Casimir bounds for a Heisenberg magnet on the infinite square lattice of coupled ladders

Site i has spin sᵢ and spin vector Sᵢ (ħ = 1), for which its name also stands. Letters name the sites of a cell, subscripts give the cell's coordinates, and H is the sum of h over all translations. Enclose the ground-state energy per cell, e₀, for
  (a) h = 2a₀₀·b₀₀ + 2a₁₀·b₀₀ + a₀₀·a₀₁ + b₀₀·b₀₁, with all spins 5/2
  (b) h = 2a₀₀·b₀₀ + 3a₁₀·b₀₀ + a₀₀·a₀₁ + b₀₀·b₀₁, with all spins 3/2
  (c) h = 5a₀₀·b₀₀ + a₁₀·b₀₀ + a₀₀·a₀₁ + b₀₀·b₀₁, with all spins 1/2

(a) Giving each term its own lowest eigenvalue, e₀ ≥ −105/2. Larger blocks can do better, and the addition of angular momenta solves some of them. Translates of a term count as the same term.

If the spins of two groups of sites add up to p ≥ q, the scalar product of their spin vectors is at least −q(p + 1). Allowing stars (a site with some of its neighbours), write h as the sum of the left sides in
  a₁₀·(b₀₀ + b₁₀) ≥ −(5/2)·6 = −15
  (1/2)a₁₁·(a₁₀ + b₀₁ + b₁₁ + a₁₂) ≥ −(1/2)·(5/2)·11 = −55/4
  (1/2)b₀₁·(b₀₀ + a₀₁ + a₁₁ + b₀₂) ≥ −55/4
The shared terms add up: 1 + 1/2 + 1/2 = 2 for a₁₀·b₀₀, a₀₀·b₀₀; (1/2)·2 = 1 for a₀₀·a₀₁, b₀₀·b₀₁. So e₀ ≥ −85/2 = −42.5. Allowing bipartite blocks (two groups with every bond between them) gains nothing.

For an upper bound, take the state, repeated under the translations (x, y) with y even, with
  a₀₀ᶻ = b₀₁ᶻ = 5/2, a₀₁ᶻ = b₀₀ᶻ = −5/2
A bond between separate factors of the state gives ⟨Sᵢᶻ⟩⟨Sⱼᶻ⟩. Two cells give e₀ ≤ [2·(5/2)·(−5/2) + 2·(−5/2)·(5/2) + (5/2)·(−5/2) + (−5/2)·(5/2) + 2·(−5/2)·(5/2) + 2·(5/2)·(−5/2) + (−5/2)·(5/2) + (5/2)·(−5/2)]/2 = −75/2 = −37.5.

Hence −42.5 ≤ e₀ ≤ −37.5, a gap of 13% of the trial energy's depth below the spectrum's mean (at 0).

(b) Term by term, e₀ ≥ −105/4.

Allowing stars, write h as the sum of the left sides in
  a₁₀·b₀₀ ≥ −(3/2)·(5/2) = −15/4
  a₁₀·(b₀₀ + b₁₀) ≥ −(3/2)·4 = −6
  (1/2)a₁₁·(a₁₀ + b₀₁ + b₁₁ + a₁₂) ≥ −(1/2)·(3/2)·7 = −21/4
  (1/2)b₀₁·(b₀₀ + a₀₁ + a₁₁ + b₀₂) ≥ −21/4
Here 1 + 1 + 1/2 + 1/2 = 3 for a₁₀·b₀₀; 1 + 1/2 + 1/2 = 2 for a₀₀·b₀₀; (1/2)·2 = 1 for a₀₀·a₀₁, b₀₀·b₀₁. So e₀ ≥ −81/4 = −20.25. Allowing bipartite blocks gains nothing.

For an upper bound, take the state, repeated under the translations (x, y) with y even, with
  a₀₀ᶻ = b₀₁ᶻ = 3/2, a₀₁ᶻ = b₀₀ᶻ = −3/2
Two cells give e₀ ≤ [2·(3/2)·(−3/2) + 3·(−3/2)·(3/2) + (3/2)·(−3/2) + (−3/2)·(3/2) + 2·(−3/2)·(3/2) + 3·(3/2)·(−3/2) + (−3/2)·(3/2) + (3/2)·(−3/2)]/2 = −63/4 = −15.75.

Hence −20.25 ≤ e₀ ≤ −15.75, a gap of 29% of the trial energy's depth below the spectrum's mean (at 0).

(c) Term by term, e₀ ≥ −6.

Allowing stars, write h as the sum of the left sides in
  4a₀₀·b₀₀ ≥ −4·(1/2)·(3/2) = −3
  (1/2)a₁₁·(a₁₀ + b₀₁ + b₁₁ + a₁₂) ≥ −(1/2)·(1/2)·3 = −3/4
  (1/2)b₀₁·(b₀₀ + a₀₁ + a₁₁ + b₀₂) ≥ −3/4
Here 4 + 1/2 + 1/2 = 5 for a₀₀·b₀₀; (1/2)·2 = 1 for a₀₀·a₀₁, b₀₀·b₀₁; 1/2 + 1/2 = 1 for a₁₀·b₀₀. So e₀ ≥ −9/2 = −4.5. Allowing bipartite blocks gains nothing.

For an upper bound, take the state, repeated in every cell, with
  the singlet a₀₀·b₀₀ = −3/4
This gives ⟨h⟩ = 5·(−3/4) = −15/4 = −3.75.

Hence −4.5 ≤ e₀ ≤ −3.75, a gap of 20% of the trial energy's depth below the spectrum's mean (at 0).